Weighted cluster bounds for the extended Hubbard model on the chain at n = 3/4

Spin-½ electrons move on an infinite one-dimensional lattice. The bonds are j–(j+1). Each site has two bonds.

  H = Σ_bonds [−t T_ij + V n_i n_j] + Σ_sites U d_i,

with T_ij = Σ_σ (c†_iσ c_jσ + h.c.), n_i = n_i↑ + n_i↓ and d_i = n_i↑ n_i↓. Here t = 1, V = 1 and U = 2. There are n = 3/4 electrons per site, and e is the ground-state energy per site. How well do clusters of 2 to 8 sites bound e from below?

Bounds are rounded outwards (lower ones down, upper ones up). Unless stated otherwise, gaps and percentages come from the printed numbers.

Single bonds. Sharing each site's terms equally among its bonds writes H as a sum of two-site operators h.
  1 per cell: h = −T_12 + n_1 n_2 + (d_1 + d_2). Its covalent and even ionic singlets form [[1, −2], [−2, 1]]. With N = 0 to 4 electrons the lowest levels are 0, −1, −1, 2 and 6.
A bond holds N = 3/2 on average, and the cheapest mixture has N = 1 and 2, with weights 1/2 and 1/2, so e ≥ 1/2 × (−1) + 1/2 × (−1) = −1.0000.

Upper bounds come from trial states. Uncorrelated sites, filled at random so as to minimize just the on-site terms, have energy 0.5625. A Hartree–Fock state with no appreciable local spins and about equal densities on all sites gives e ≤ −0.5055. Matrix-product states of bond dimension 16, 40 and 100 give e ≤ −0.5387, −0.5439 and −0.5449. A gap is the distance from a lower bound to −0.5449, relative to the energy 0.5625 + 0.5449 = 1.1074 gained over the uncorrelated sites.

Anderson's clusters. Averaging a ground state over the lattice's symmetries keeps its energy and gives equivalent terms equal means. So if a cluster operator h has the same total coefficient, for each type of term, as one cell of H − μ Σ n_i, then e − 0.75μ = ⟨h⟩, which is at least the lowest level λ of h over all sectors of particle number and Sᶻ. Each bound has its own best μ, and a cluster's means refer to a mixture of the lowest states of h with the right density. The table gives the lower bound on e when each total is shared equally, and when the shares are optimized.
row | sites | bonds | largest sector | equal weights | optimized | gap | seconds
(a) | 0 1 2 | 2 | 9 | −0.8024 | −0.7822 | 21% | <0.1
(b) | 0 1 2 3 | 3 | 36 | −0.7222 | −0.6484 | 9.3% | 0.1
(c) | 0 1 2 3 4 | 4 | 100 | −0.7000 | −0.6303 | 7.7% | 0.2
(d) | 0 1 2 3 4 5 | 5 | 400 | −0.6532 | −0.6000 | 5.0% | 0.6
(e) | 0 1 2 3 4 5 6 | 6 | 1225 | −0.6405 | −0.5849 | 3.6% | 1
(f) | 0 1 2 3 4 5 6 7 | 7 | 4900 | −0.6497 | −0.5826 | 3.4% | 10
With equal weights (f) loses to some smaller cluster. Optimized, (c) with 5 sites beats every equal-weight row.

Number the sites as listed, from 1. Row (a) has bonds 12 23. Its optimized weights, at μ = 1.636, round to
  h = −(T_12 + T_23)/2 + 0.51(d_1 + d_3)/2 + 1.49 d_2 + (n_1 n_2 + n_2 n_3)/2 − 0.864(n_1 + n_3)/2 − 0.772 n_2.
With 0, 1, 2, … electrons the lowest levels are about 0.00, −1.33, −2.009, −2.009, −1.966, −0.22, 2.73. The proved minimum gives e ≥ −2.0093 + 1.636 × 0.75 = −0.7823. A separate certificate, not shown, has less rounded coefficients, and its own minimum over all particle numbers gives −0.7822.

Row (c) has bonds 12 23 34 45. Its optimized weights, at μ = 0.95, round to
  h = −0.29(T_12 + T_45)/2 − 0.71(T_23 + T_34)/2 + 0.2(d_1 + d_5)/2 + 1.08(d_2 + d_4)/2 + 0.72 d_3 + 0.35(n_1 n_2 + n_4 n_5)/2 + 0.65(n_2 n_3 + n_3 n_4)/2 − 0.12(n_1 + n_5)/2 − 0.51(n_2 + n_4)/2 − 0.32 n_3.
The levels are about 0.00, −0.80, −1.26, −1.342, −1.343, −1.20, −1.02, −0.39, 0.48, 2.06, 4.10. The proved minimum gives e ≥ −1.3430 + 0.95 × 0.75 = −0.6305. A separate certificate with less rounded coefficients gives −0.6303.

Row (d) has bonds 12 23 34 45 56. Its optimized weights, at μ = 1.3, round to
  h = −0.2(T_12 + T_56)/2 − 0.48(T_23 + T_45)/2 − 0.32 T_34 + 0.09(d_1 + d_6)/2 + 0.76(d_2 + d_5)/2 + 1.15(d_3 + d_4)/2 + 0.21(n_1 n_2 + n_5 n_6)/2 + 0.51(n_2 n_3 + n_4 n_5)/2 + 0.28 n_3 n_4 − 0.14(n_1 + n_6)/2 − 0.49(n_2 + n_5)/2 − 0.67(n_3 + n_4)/2.
The levels are about 0.00, −0.77, −1.27, −1.47, −1.575, −1.574, −1.561, −1.38, −1.11, −0.46, 0.35, 1.70, 3.40. The proved minimum gives e ≥ −1.5754 + 1.3 × 0.75 = −0.6004. A separate certificate with less rounded coefficients gives −0.6000.

Row (e) has bonds 12 23 34 45 56 67. In its certificate, at μ = 1.18, h is the sum over rows of the coefficient times the average of the operators.
operators | equal share | mean at equal shares (uncertified) | optimized coefficient, rounded
T_ij, total −1:
  T_12, T_67 | 1/3 | 1.48 | −0.14
  T_23, T_56 | 1/3 | 1.01 | −0.35
  T_34, T_45 | 1/3 | 1.11 | −0.51
d_i, total 2:
  d_1, d_7 | 2/7 | 0.11 | 0.02
  d_2, d_6 | 2/7 | 0.14 | 0.51
  d_3, d_5 | 2/7 | 0.08 | 0.94
  d_4 | 1/7 | 0.12 | 0.53
n_i n_j, total 1:
  n_1 n_2, n_6 n_7 | 1/3 | 0.38 | 0.1
  n_2 n_3, n_5 n_6 | 1/3 | 0.30 | 0.39
  n_3 n_4, n_4 n_5 | 1/3 | 0.31 | 0.51
n_i, total −1.18:
  n_1, n_7 | 2/7 | 0.84 | −0.02
  n_2, n_6 | 2/7 | 0.77 | −0.3
  n_3, n_5 | 2/7 | 0.63 | −0.56
  n_4 | 1/7 | 0.78 | −0.3
The levels are about 0.00, −0.68, −1.14, −1.35, −1.465, −1.471, −1.468, −1.40, −1.32, −1.05, −0.68, −0.01, 0.83, 2.09, 3.64. The proved minimum gives e ≥ −1.4707 + 1.18 × 0.75 = −0.5857. A separate certificate with less rounded coefficients gives −0.5849. Equal weights let ⟨T_12⟩ exceed ⟨T_23⟩ by 0.47, and the optimum brings both to about 1.18.

Reweighting (e) gains 0.0556, or 58% of its gap at equal weights. By the unrounded bounds of separate runs, reweighting only T_ij gives 47% of that gain, only n_i gives 18%, only d_i gives 6% and only n_i n_j gives 5%. Reweighting all but T_ij gives 63%, all but n_i gives 78%, all but d_i gives 57% and all but n_i n_j gives 92%.

The gap 0.0400 of (e) splits among the terms of H by the difference of their uncertified means:
term | coefficient per site | mean in the bound | in the best trial state | part of the gap
T_ij | −1 | 1.1784 | 1.1458 | 0.0326
d_i | 2 | 0.1161 | 0.1160 | −0.0002
n_i n_j | 1 | 0.3613 | 0.3689 | 0.0076

Result: −0.5826 ≤ e ≤ −0.5449, a gap of 3.4%. The lower bound comes from row (f), by a separate certificate that is not shown. The best mean-field energy found, −0.5055, is too high by 0.0394 to 0.0771.